Dicke model of 50 + 50 + 10 qubits with a direct dipole coupling

Qubits with Pauli matrices X, Y, Z form groups of N = 50, 50 and 10, and Σₛ sums over group s. They couple to an untruncated mode through q = a + a† and yₛ = ΣₛXᵢ/√Nₛ. In units of a's quantum,
H = a†a + 0.125Σ₁Zᵢ + 0.25Σ₂Zᵢ + 0.5Σ₃Zᵢ + 0.6qy₁ + 0.25qy₂ + 0.3qy₃ − 0.1y₂y₃.
Enclose the ground energy E over all spin sectors, and ⟨q²⟩.

Bounds are rounded outwards (lower ones down, upper ones up), and product states' energies are rounded up. Gaps come from the printed numbers.

With |A|² = A†A, a†a = |a − a†|²/4 + q²/4 − 1/2, so the commuting coordinates x = (q, y₁, y₂, y₃) have the potential xᵀKx/4, with K = [1, 1.2, 0.5, 0.6; 1.2, 0, 0, 0; 0.5, 0, 0, −0.2; 0.6, 0, −0.2, 0]. The qubits' splittings are Δ = 0.25, 0.5, 1. If each group were an oscillator (Holstein–Primakoff), the squared frequencies would be the eigenvalues of diag(1, 0.25, 0.5, 1)(K + diag(0, 0.25, 0.5, 1)), so z⁴ − 2.3125z³ + 0.775625z² + 0.4328125z − 0.0856125 = 0 and z ≈ −0.373, 0.170, 0.775, 1.74. A negative root means that ⟨X⟩ = 0 is unstable at large N, so there is no estimate. A product state with ⟨X⟩ = 0.994, 0.9, 0.947, and each mode in its best Gaussian state, gives E ≤ −54.62240. Ritz's method on 4459 permutation-symmetric states about it gives E ≤ −54.63184, a gain of C ≈ 0.00944.

From below, subtract |A|²/4 for one operator A on each mode and each qubit, as if the ground state were a Gaussian in x.
For a: A = (a − a†) + 0.9919q + 1.3005y₁ + 0.4323y₂ + 0.4719y₃. Its commutator leaves (0.9919 − 1)/2 = −0.00405.
For a qubit of group 1: A = −icY + 1.5132(X − y₁/√50) + (0.0248q + 0.1201y₁ − 0.0595y₂ − 0.0436y₃)/√50. Its own X has the weight 1.5132 + (0.1201 − 1.5132)/50 = 1.485338, so c = 0.25/1.485338 ≈ 0.16831 makes the commutator supply 0.125Z. In the sum over the group, Σ(X − y/√N)² = N − y² and its cross terms cancel, so the group costs 50(c² + 1.5132²)/4 ≤ 28.97629.
For a qubit of group 2: A = −icY + 1.0716(X − y₂/√50) + (0.0884q − 0.6376y₁ + 0.9676y₂ − 0.1631y₃)/√50. Its own X has the weight 1.0716 + (0.9676 − 1.0716)/50 = 1.06952, so c = 0.5/1.06952 ≈ 0.467499, and the cost is 50(c² + 1.0716²)/4 ≤ 17.08603.
For a qubit of group 3: A = −icY + 1.7649(X − y₃/√10) + (0.0871q − 0.421y₁ − 0.147y₂ + 1.6922y₃)/√10. Its own X has the weight 1.7649 + (1.6922 − 1.7649)/10 = 1.75763, so c = 1/1.75763 ≈ 0.568948, and the cost is 10(c² + 1.7649²)/4 ≤ 8.59644.
Let W's rows be the linear forms in x that end each A. What is left of K is
K + diag(0, 1.5132², 1.0716², 1.7649²) − WᵀW = [0.00011838, 0.00008851, −0.00005491, 0.00003109; 0.00008851, 0.00027522, −0.00000544, −0.00004595; −0.00005491, −0.00000544, 0.00004426, −0.00002761; 0.00003109, −0.00004595, −0.00002761, 0.00013899].
That is positive semidefinite, with the nonzero pivots 1.2e-4, 2.1e-4, 1.3e-5, 1.1e-4, so E ≥ −0.00405 − 28.97629 − 17.08603 − 8.59644 = −54.66281.

With more digits, and with parts of W left out:
restriction | lower bound | gap/C | time
no x in the mode's A (adiabatic) | −55.123 | 52 | 10 ms
W diagonal | −55.433 | 85 | 10 ms
no q in the qubits' A | −54.662 | 3.2 | 10 ms
no y in the mode's A | −55.122 | 52 | 10 ms
no restriction | −54.65663 | 2.6 | 10 ms

Re-optimized squares give H + 0.01q² ≥ −52.92222 and H − 0.01q² ≥ −56.54484. Subtracting E ≤ −54.63184 and dividing shows 170.962 ≤ ⟨q²⟩ ≤ 191.3 in the ground state, where a's vacuum has 1.

With one thing changed, and C taken afresh in each row:
change | product state's ⟨X⟩ | its energy | oscillator estimate | E | gap/C
mode–qubit couplings × 0.25 | 0, 0, 0 | −23.750000 | −23.785583 | [−23.785479, −23.785452] | 7.6e-4
× 0.5 | 0.855, 0.402, 0.539 | −25.262 | unstable | [−25.350, −25.306] | 1.0
× 0.75 | 0.979, 0.757, 0.86 | −35.828 | unstable | [−35.880, −35.847] | 1.7
× 1.5 | 0.999, 0.977, 0.988 | −113.0852 | unstable | [−113.1036, −113.0886] | 4.4
× 2 | 1, 0.992, 0.996 | −196.9525 | unstable | [−197.0466, −197.0369] | 0.11
each N × 4 | 0.994, 0.9, 0.947 | −218.4896 | unstable | [−218.5237, −218.4990] | 2.6
each N × 20 | 0.994, 0.9, 0.947 | −1092.4481 | unstable | [−1092.4825, −1092.4576] | 2.6